Seven quantum particles joined as a network of 9 bonds: bounds from springs

Seven distinguishable particles of mass 1 move in the three-dimensional continuum at zero total momentum. They are bonded along 12, 15, 23, 24, 25, 34, 37, 45, 56, and H = Σpᵢ²/2mᵢ + Σ_bonds v(r), with ħ = 1. Bound the ground-state energy E for v = −1/r and v = r.

Bounds are rounded outwards (lower ones down, upper ones up), and the constants in their formulas in the safe direction. Percentages come from the printed numbers.

If the kinetic energy is at least Σap², with each p conjugate to its bond, then E is at least the sum of the lowest levels e(a) of ap² + v. The naive split divides each particle's 1/2m equally among its bonds. Any springs kr²/2 on the bonds give a split that wastes nothing: if their ground state has ⟨r²⟩ = (3/2)D on a bond, then a = kD²/2 and p = Σₗ⟨rₗ·r⟩pₗ/⟨r²⟩ (optimized Hall–Post). In the tables D, a and e are rounded down in turn, and sums count each bond of a row. For k = 1 the normal modes' z = ω² solve z⁶ − 18z⁵ + 125z⁴ − 420z³ + 702z² − 540z + 147 = 0, and are 0.5972, 1.135, 2.136, 3.864, 4.865, 5.403, so Σω = ΣD ≈ 9.795.
bonds | naive a | D | a
12 | 1/4 + 1/8 = 3/8 | 1.07497 | 0.57778
15 | 1/4 + 1/8 = 3/8 | 1.07592 | 0.57880
23 | 1/8 + 1/6 = 7/24 | 1.03579 | 0.53643
24 | 1/8 + 1/6 = 7/24 | 0.96454 | 0.46516
25 | 1/8 + 1/8 = 1/4 | 0.93681 | 0.43880
34 | 1/6 + 1/6 = 1/3 | 1.06172 | 0.56362
37 | 1/6 + 1/2 = 2/3 | 1.32493 | 0.87771
45 | 1/6 + 1/8 = 7/24 | 1.01600 | 0.51612
56 | 1/8 + 1/2 = 5/8 | 1.30459 | 0.85097

For v = −1/r, scaling gives e(a) = −0.25/a. The best springs obey k ∝ 1/D^(3/2), solved by iteration (0.05 s) and rounded.
bond | naive e | e at k = 1 | tuned k | D | a | e
12 | −0.6667 | −0.4327 | 0.74 | 1.2262 | 0.5563 | −0.4494
15 | −0.6667 | −0.4320 | 0.72 | 1.2474 | 0.5601 | −0.4464
23 | −0.8572 | −0.4661 | 0.78 | 1.1812 | 0.5441 | −0.4595
24 | −0.8572 | −0.5375 | 0.98 | 1.0163 | 0.5061 | −0.4940
25 | −1.0000 | −0.5698 | 1 | 1.0022 | 0.5022 | −0.4979
34 | −0.7500 | −0.4436 | 0.75 | 1.2173 | 0.5556 | −0.4500
37 | −0.3750 | −0.2849 | 0.24 | 2.5909 | 0.8055 | −0.3104
45 | −0.8572 | −0.4844 | 0.87 | 1.0987 | 0.5251 | −0.4761
56 | −0.4000 | −0.2938 | 0.27 | 2.4012 | 0.7783 | −0.3213
Summing over bonds gives E ≥ −6.4300 (naive), −3.9448 (k = 1) and −3.9050 (tuned k). Parabolas α + 0.0865 kr²/2 that touch v lie above it, so envelope theory gives Σα + (3/2)Σω ≤ −5.2046 + 11.7967 × √0.0865, and E ≤ −1.7350. A Gaussian with variances sD has ⟨H⟩ ≤ 2.9492/s − 6.2523/√s, so E ≤ −3.3137 at s = 0.89. Write it as exp(−ρ²/4s). Any function of this hyperradius ρ sees at most −0.65538∇² − 25.402/ρ in 18 dimensions, the operator that reproduces those terms, so E ≤ −3.4067.
Thus −3.9050 ≤ E ≤ −3.4067. Relative to the best upper bound, the three splits fall short by 89%, 16% and 15%, and the envelope misses by 49%. Tuning the springs closes 7% of the gap left at k = 1.

For v = r, scaling gives e(a) ≥ 2.3381 a^(1/3). The best springs obey k ∝ 1/√D, solved by iteration (0.06 s) and rounded.
bond | naive e | e at k = 1 | tuned k | D | a | e
12 | 1.686 | 1.94737 | 0.93 | 1.11003 | 0.57295 | 1.94193
15 | 1.686 | 1.94852 | 0.92 | 1.11599 | 0.57289 | 1.94187
23 | 1.550 | 1.89976 | 0.95 | 1.06520 | 0.53895 | 1.90273
24 | 1.550 | 1.81160 | 0.99 | 0.97883 | 0.47426 | 1.82334
25 | 1.472 | 1.77671 | 1 | 0.95286 | 0.45397 | 1.79696
34 | 1.621 | 1.93133 | 0.93 | 1.09627 | 0.55884 | 1.92586
37 | 2.042 | 2.23861 | 0.81 | 1.46472 | 0.86888 | 2.23108
45 | 1.550 | 1.87548 | 0.96 | 1.03748 | 0.51665 | 1.87612
56 | 1.999 | 2.21565 | 0.81 | 1.44046 | 0.84034 | 2.20638
Summing over bonds gives E ≥ 15.156 (naive), 17.64503 (k = 1) and 17.64627 (tuned k). Parabolas α + 0.787 kr²/2 that touch v lie above it, so envelope theory gives Σα + (3/2)Σω ≤ 6.234 + 14.043 × √0.787, and E ≤ 18.692. A Gaussian with variances sD has ⟨H⟩ ≤ 3.51062/s + 15.2933 √s, so E ≤ 17.697 at s = 0.595. Functions of its hyperradius see at most −0.780138∇² + 3.65506 ρ in 18 dimensions, so E ≤ 17.686.
Thus 17.64627 ≤ E ≤ 17.686. Relative to the best upper bound, the three splits fall short by 14%, 0.23% and 0.22%, and the envelope misses by 5.7%. Tuning the springs closes 3% of the gap left at k = 1.